Ground-state bootstrap of a loop of three Josephson junctions

Superconducting islands 1 and 2 and the ground, 0, are joined by the junctions 1–0, 1–2 (two pairs at a time, flux phase π) and 2–0. A junction of the default area, 1, has capacitance C and Josephson energy 6, in units of e²/2C. H = 4nᵀc⁻¹n + V, where c is the capacitance matrix in units of C, nⱼ = −i ∂/∂φⱼ counts Cooper pairs, with no cut-off, and
  V = −6 cos φ₁ − 6 cos φ₂ + 6 cos(2φ₁ − 2φ₂).
Bound the ground energy E₀ on both sides.

Bounds, including derived ones, are rounded outwards (lower ones down, upper ones up). Gaps and growth factors come from the printed numbers.

Here c = [2, −1; −1, 2], so the charging energy is (8n₁² + 8n₁n₂ + 8n₂²)/3. The ground state is invariant under (φ₁, φ₂) → (−φ₁, −φ₂) and (φ₁, φ₂) → (φ₂, φ₁). For an angle θ, write i[H, θ] = 2κm with [θ, m] = i, and V′ = i[m, V]. The stationarity of m sin tθ is the recursion 2κt⟨m cos tθ m⟩ = ⟨V′ sin tθ⟩ − ½κt³⟨cos tθ⟩. For instance, at t = 1:
  θ = 2φ₁ − 2φ₂: κ = 32/3, m = 0.25n₁ − 0.25n₂, V′ = 1.5 sin φ₁ − 1.5 sin φ₂ − 6 sin(2φ₁ − 2φ₂)
    ⟨m cos θ m⟩ = (−36 + 9⟨cos(2φ₁ − φ₂)⟩ + 9⟨cos(φ₁ − 2φ₂)⟩ − 64⟨cos(2φ₁ − 2φ₂)⟩ − 9⟨cos(3φ₁ − 2φ₂)⟩ − 9⟨cos(2φ₁ − 3φ₂)⟩ + 36⟨cos(4φ₁ − 4φ₂)⟩)/256
  θ = φ₁: κ = 8/3, m = n₁ + 0.5n₂, V′ = 6 sin φ₁ + 3 sin φ₂ − 6 sin(2φ₁ − 2φ₂)
    ⟨m cos θ m⟩ = (18 − 8⟨cos φ₁⟩ − 18⟨cos 2φ₁⟩ − 9⟨cos(φ₁ + φ₂)⟩ + 9⟨cos(φ₁ − φ₂)⟩ − 18⟨cos(φ₁ − 2φ₂)⟩ + 18⟨cos(3φ₁ − 2φ₂)⟩)/32

For a real periodic F, H is the local energy ε = (H exp F)/exp F plus a positive form in the operators ∂ⱼ − ∂ⱼF. Take
  F = 0.6 cos φ₁ + 0.6 cos φ₂ − 0.4 cos(2φ₁ − 2φ₂)
  ∂₁F = −0.6 sin φ₁ + 0.8 sin(2φ₁ − 2φ₂)
  ∂₂F = −0.6 sin φ₂ − 0.8 sin(2φ₁ − 2φ₂)
  ε = (−136 − 330 cos φ₁ − 330 cos φ₂ + 36 cos 2φ₁ + 36 cos(φ₁ + φ₂) − 36 cos(φ₁ − φ₂) + 36 cos 2φ₂ + 48 cos(2φ₁ − φ₂) + 48 cos(φ₁ − 2φ₂) + 130 cos(2φ₁ − 2φ₂) − 48 cos(3φ₁ − 2φ₂) − 48 cos(2φ₁ − 3φ₂) + 64 cos(4φ₁ − 4φ₂))/75
A sum of squares proves ε ≥ −9.2, so E₀ ≥ −9.2. With more harmonics,
  F = 0.8 cos φ₁ + 0.72 cos φ₂ − 0.07 cos(2φ₁ − φ₂) − 0.43 cos(2φ₁ − 2φ₂) + 0.01 cos(3φ₁ − 2φ₂) + 0.01 cos(2φ₁ − 3φ₂) − 0.02 cos(4φ₁ − 4φ₂)
  ε = (−19205 − 28570 cos φ₁ − 31976 cos φ₂ + 6400 cos 2φ₁ + 5749 cos(φ₁ + φ₂) − 4017 cos(φ₁ − φ₂) + 5226 cos 2φ₂ + 2032 cos(2φ₁ − φ₂) + 6920 cos(φ₁ − 2φ₂) − 1752 cos(3φ₁ − φ₂) + 8616 cos(2φ₁ − 2φ₂) − 80 cos(φ₁ − 3φ₂) − 5480 cos(3φ₁ − 2φ₂) − 4960 cos(2φ₁ − 3φ₂) + 467 cos(4φ₁ − 2φ₂) + 152 cos(3φ₁ − 3φ₂) + 288 cos(2φ₁ − 4φ₂) + 2382 cos(4φ₁ − 3φ₂) + 640 cos(3φ₁ − 4φ₂) − 63 cos(5φ₁ − 3φ₂) + 954 cos(4φ₁ − 4φ₂) − 1070 cos(5φ₁ − 4φ₂) − 1006 cos(4φ₁ − 5φ₂) + 7 cos(6φ₁ − 4φ₂) + 11 cos(5φ₁ − 5φ₂) + 7 cos(4φ₁ − 6φ₂) + 168 cos(6φ₁ − 5φ₂) + 1376 cos(6φ₁ − 6φ₂) − 40 cos(7φ₁ − 6φ₂) − 40 cos(6φ₁ − 7φ₂) + 64 cos(8φ₁ − 8φ₂))/7500
Now ε ≥ −8.26, so E₀ ≥ −8.26.

At level L, an operator O combines products of up to L of V's exponentials, and of up to L − 1 with one nⱼ. Every state has ⟨O†O⟩ ≥ 0, and the ground state is stationary and has ⟨O†[H, O]⟩ ≥ 0 too. The least and greatest ⟨H⟩ that they allow bound E₀, by exactly checked semidefinite duals. The gap is from the lower bound to the best trial energy, relative to the zero-point energy, E₀ − min V ≈ 7.41.

L | operators | lower, from ⟨O†O⟩ alone | lower | upper | gap | seconds
1 | 9 | −10.62 | −10.28 | none | 0.39 | 0.1
2 | 39 | −7.491 | −7.444 | −5.24 | 0.0035 | 0.4
3 | 103 | −7.430 | −7.41804 | −6.86 | 2.4×10⁻⁵ | 4
4 | 197 | −7.4206 | −7.4178623 | −7.01 | 2.0×10⁻⁷ | 26

Trial states give E₀ ≤ −6.21 (a product state) and E₀ ≤ −7.4178608 (all |nⱼ| ≤ 15). With constraints left out at level 2:

restriction | lower | distance from the best trial energy grows by
no exponential multiplies an nⱼ | −7.57 | ×5.8
only multiples of one term's angle | −7.55 | ×5.1
⟨O†[H, O]⟩ ≥ 0 only at level 1, stationarity kept | −7.483 | ×2.5
no new operator uses 2φ₁ − 2φ₂ | −7.60 | ×7.0
no new operator uses φ₁ or φ₂ | −9.75 | ×89

The constraints bound other means too. The last two columns are uncertified.

mean of | certified at level 2, with ⟨H⟩ ≤ the trial energy | an optimum of ⟨O†O⟩ ≥ 0 at level 1 | product state
cos φ₁ | [0.646, 0.665] | 0.82 | 0.70
cos(2φ₁ − 2φ₂) | [−0.412, −0.345] | −0.60 | 0.057
n₁² | [0.627, 0.728] | 0.73 | 0.35
n₁n₂ | [−0.39, −0.28] | −0.41 | 0 within 10⁻⁴

O = −sin φ₁ + sin φ₂ − 0.3 sin(2φ₁ − 2φ₂) has zero mean, ⟨O[H, O]⟩ ≤ 1.979 and ⟨O²⟩ ≥ 1.139, so E₁ − E₀ ≤ 1.738 (diagonalization gives 0.917). The harmonic approximation min V + ½Σω, with min V ≈ −14.832 and ω ≈ 6.05, 11.55, gives −6.032, which is provably too high.